Low levels of a charge screened by an exponential cloud, bounded by tangent power laws

In the continuum in three dimensions, H = −½∇² + V(r) in atomic units, with V(r) = −(1/r + 0.02)e^(−0.04r). A level (n,ℓ) has n radial nodes and angular momentum ℓ. Bound (0,0), (0,1), (1,0), (0,2), (1,1), (0,3), (0,4), (2,1) and (3,0), with errors relative to each level's binding energy.

Bounds are rounded outwards (lower ones down, upper ones up). Errors and gaps come from the printed numbers.

Here V′ = (1/r² + 0.04/r + 0.0008)e^(−0.04r) is positive, and V″ = −(2/r³ + 0.08/r² + 0.0016/r + 0.000032)e^(−0.04r). If V is a convex function of h(r), each tangent c + a h lies below V and bounds every level from below, by min–max. Concavity gives upper bounds. Any contact radius t is valid. The tables round the best t, and give the tangent's a and c, the level in the potential a h, and the bound that results. Errors are measured from the middle of the node count's intervals, in the last table.

For h = −1/r, rV″ + 2V′ = −0.000032r e^(−0.04r) is negative, so V is concave in h. Then a = (1 + 0.04t + 0.0008t²)e^(−0.04t) and c = 0.0008(25 + t)e^(−0.04t). The Coulomb levels give E ≤ c − 0.5a²/N², with N = n + ℓ + 1. This is best where t³V′ = (t + 0.04t² + 0.0008t³)e^(−0.04t) equals N².
level | N | t | a | c | level of a h | upper | error
(0,0) | 1 | 1 | 0.9999896 | 0.0199844 | −0.4999896 | −0.480005 | 0.0021%
(0,1) | 2 | 4 | 0.9993942 | 0.0197697 | −0.1248486 | −0.105078 | 0.059%
(1,0) | 2 | 4 | 0.999394 | 0.019770 | −0.124849 | −0.10507 | 0.12%
(0,2) | 3 | 9.1 | 0.993867 | 0.018957 | −0.054876 | −0.03591 | 0.47%
(1,1) | 3 | 9.1 | 0.993867 | 0.018957 | −0.054876 | −0.03591 | 1.0%
(0,3) | 4 | 16.5 | 0.97054 | 0.017159 | −0.029436 | −0.01227 | 2.4%
(0,4) | 5 | 28 | 0.89636 | 0.013834 | −0.016069 | −0.00223 | 16%
(2,1) | 4 | 16.5 | 0.97054 | 0.017159 | −0.029436 | −0.01227 | 7.2%
(3,0) | 4 | 16.5 | 0.97054 | 0.01716 | −0.02944 | −0.0122 | 8.5%

From below, V ≥ −1/r gives E ≥ −0.5/N²: −0.500 for (0,0), −0.125 for (0,1), −0.125 for (1,0), −0.0556 for (0,2), −0.0556 for (1,1), −0.0313 for (0,3), −0.0200 for (0,4), −0.0313 for (2,1) and −0.0313 for (3,0).

A validated node count gives the true levels. They are shown with the gap between the best bounds above, the uncertified mean radius, and the local power 1 + rV″/V′ there:
level | E between | envelope gap | ⟨r⟩ | power
(0,0) | −0.4800153 and −0.4800152 | 4.2% | 1.50 | −1.00
(0,1) | −0.1051398 and −0.1051397 | 19% | 5.01 | −1.00
(1,0) | −0.1051925 and −0.1051924 | 19% | 6.01 | −1.01
(0,2) | −0.036080 and −0.036079 | 55% | 10.6 | −1.03
(1,1) | −0.036273 and −0.036272 | 54% | 12.6 | −1.04
(0,3) | −0.012566 and −0.012565 | 151% | 18.8 | −1.10
(0,4) | −0.002663 and −0.002662 | 667% | 31.8 | −1.33
(2,1) | −0.013216 and −0.013215 | 144% | 24.1 | −1.18
(3,0) | −0.013338 and −0.013337 | 143% | 25.1 | −1.20

Of the eight steps between these levels in order of energy, the envelopes prove (0,0) < (1,0), (0,1) < (1,1) and (0,2) < (3,0). Concavity in −1/r itself (Baumgartner–Grosse–Martin) puts (1,0) below (0,1), (1,1) below (0,2) and (3,0) below (2,1), in fact by 0.000053, 0.00019 and 0.00012.